A bulk donor with Rashba coupling, in a Zeeman field

In effective atomic units, H = ½p² + (σ_xp_y − σ_yp_x) − 0.2σ_z − 1/r, with Pauli matrices σ. Enclose E, the lowest level with J_z = L_z + σ_z/2 = −3/2 and odd parity in z, in the 3D continuum.

Bounds, including intermediate ones, are rounded outwards (lower ones down, upper ones up). Gaps and percentages come from the printed numbers.

Without the attraction, H₀ has the lowest band ½p² − √(p_y² + p_x² + 0.2²). At its minimum the spin makes an angle with the field whose cosine is 0.2, and the energy is E₀ = −1²/2 − 0.2²/2 = −0.52.

Absorbing the coupling into a matrix gauge field costs at most (1 + 1)/2, so the diamagnetic inequality in z > 0 gives E ≥ −0.125 − 1 − 0.2 = −1.325. Giving 0.125p² to the attraction puts its lowest level in this sector, n = 3, at −(1/18)/0.25. Then the band of H₀ − 0.125p² starts at −1²/1.5 − 0.75·0.2²/2 = −409/600. Together, E ≥ −0.9039. From above, the trial function r² e^(−λr) with nℓ, m, spin = 3d, −1, ↓ has ⟨H⟩ = 0.5λ² − (1/3)λ + 0.2, and λ = 0.33 gives E ≤ 0.1445.

To prove E ≥ ε, show that H − ε has no negative eigenvalue. For a share t of the kinetic energy, write H − ε = [t(p² + λ²)/2 − 1/r] + W. The bracket is diagonal in the Sturmians, which are Coulomb functions with the common exponent λ and ⟨1/r⟩ = 1. Its entries are tλn − 1, with n = radial nodes + ℓ + 1, so only the first few are negative. If W ≥ 0, then W ≥ WP(PWP)⁻¹PW for any projector P (Aronszajn), and with P on a few Sturmians that leaves a finite matrix. For one function φ, with w = ⟨s, Wφ⟩ on each Sturmian s, the determinant changes sign, so that one negative eigenvalue is lifted, if ⟨φ, Wφ⟩ + Σw²/(tλn − 1) < 0. Sturmians left out of a table have w = 0.

Take t = 0.21, λ = 1.3 and ε = −0.85. Then the band of H₀ − 0.105p² starts at −1²/1.58 − 0.79·0.2²/2 ≥ −0.64872. That is at least ε + tλ²/2 = −0.67255, so W ≥ 0. For the single Sturmian φ with nℓ, m, spin = 3d, −1, ↓,
  Wφ = [3.081/r + 0.005 + (σ_xp_y − σ_yp_x) − 0.2σ_z]φ.
The table has each operator's element between s and φ at λ = 1. By scaling, w is their sum with the weights 0.005/1.3 ≈ 0.0038462, 1 and −0.2/1.3 ≈ −0.15385, plus 3.081 for s = φ.
s (nℓ, m, spin) | overlap | σ_xp_y − σ_yp_x | σ_z | w | tλn − 1 | w²/(tλn − 1)
3d, −1, ↓ | 3 | 0 | −3 | 3.554 | −0.181 | −69.78
4d, −1, ↓ | −√6/2 | 0 | √6/2 | −0.1931 | 0.092 | 0.4053
4f, −2, ↑ | 0 | −√6 | 0 | −2.449 | 0.092 | 65.19
The last column and ⟨φ, Wφ⟩ = 3.554 add up to −0.63 < 0. That lifts the bracket's only negative entry, so E ≥ −0.85.

Now P takes all Sturmians with n ≤ N. The upper bound is Rayleigh–Ritz's in the same shells, with its own λ, and both are checked in interval arithmetic.
N | functions | λ | t | lower | upper | gap/binding | seconds, given λ
3 | 1 | 1.2 | 0.23 | −0.84 | 0.15 | 6.7 | 0.01
4 | 3 | 1.2 | 0.2 | −0.79 | −0.52 | 1.8 | 0.01
5 | 6 | 1.2 | 0.17 | −0.742 | −0.577 | 1.1 | 0.01
7 | 15 | 1.2 | 0.14 | −0.700 | −0.644 | 0.38 | 0.01
9 | 28 | 1.2 | 0.123 | −0.6772 | −0.6616 | 0.11 | 0.01
12 | 55 | 1.2 | 0.117 | −0.6689 | −0.66703 | 0.013 | 0.02
16 | 105 | 1.2 | 0.116 | −0.667796 | −0.667725 | 4.8e-4 | 0.03
22 | 210 | 1.2 | 0.116 | −0.66775818 | −0.66775780 | 2.6e-6 | 0.08
30 | 406 | 1.2 | 0.11 | −0.66775799761 | −0.66775799731 | 2.0e-9 | 0.2
The binding energy obeys 0.14775799731 ≤ E₀ − E ≤ 0.14775799761, and relative gaps use its lower end. The earlier lower bounds fall short of the best upper one by 445% (diamagnetic inequality), 160% (shared kinetic energy) and 123% (one-function projection).

Perturbation theory from −1/18 adds 0.2 at first order, and −2 (ℓ = 3) at second order. Its total, −1.86, is below the best lower bound by 807% of the binding energy.

Keeping only the lowest angular momenta, at N = 16 and the same λ, with t searched afresh:
max ℓ | its weight in ψ at N = 30 (uncertified) | lower | upper
2 | 0.1771 | −0.84 | 0.15
3 | 0.3430 | −0.79 | −0.53
4 | 0.1500 | −0.742 | −0.588
5 | 0.1742 | −0.719 | −0.635
6 | 0.0603 | −0.697 | −0.648

The best Ritz function's moments (uncertified), with the first trial's in brackets, are ⟨1/r⟩ ≈ 0.241 (0.110), ⟨r⟩ ≈ 4.83 (10.6), ⟨σ_xp_y − σ_yp_x⟩ ≈ −1.02 (0) and ⟨σ_z⟩ ≈ 0.180 (−1.00).

Varying a factor on the coupling:
factor | E₀ | binding at least | at most
0.3 | −0.2 | 0.04527 | 0.04528
0.7 | −0.2858 | 0.12339 | 0.12340
1 | −0.52 | 0.14775 | 0.14776
1.4 | −1213/1225 | 0.16718 | 0.16719

The sector's lowest level of H + gσ_z is concave in g, and its slope is the mean ⟨σ_z⟩. So the chords between lower bounds at ±g and E ≤ −0.66775799731 enclose that mean.
g | lower at g | lower at −g | mean ≥ | ≤
0.06 | −0.65872853658 | −0.68031765247 | 0.150 | 0.210
0.006 | −0.66669582137 | −0.66885548091 | 0.1770 | 0.1830
0.0006 | −0.66765019079 | −0.66786615749 | 0.17967 | 0.18027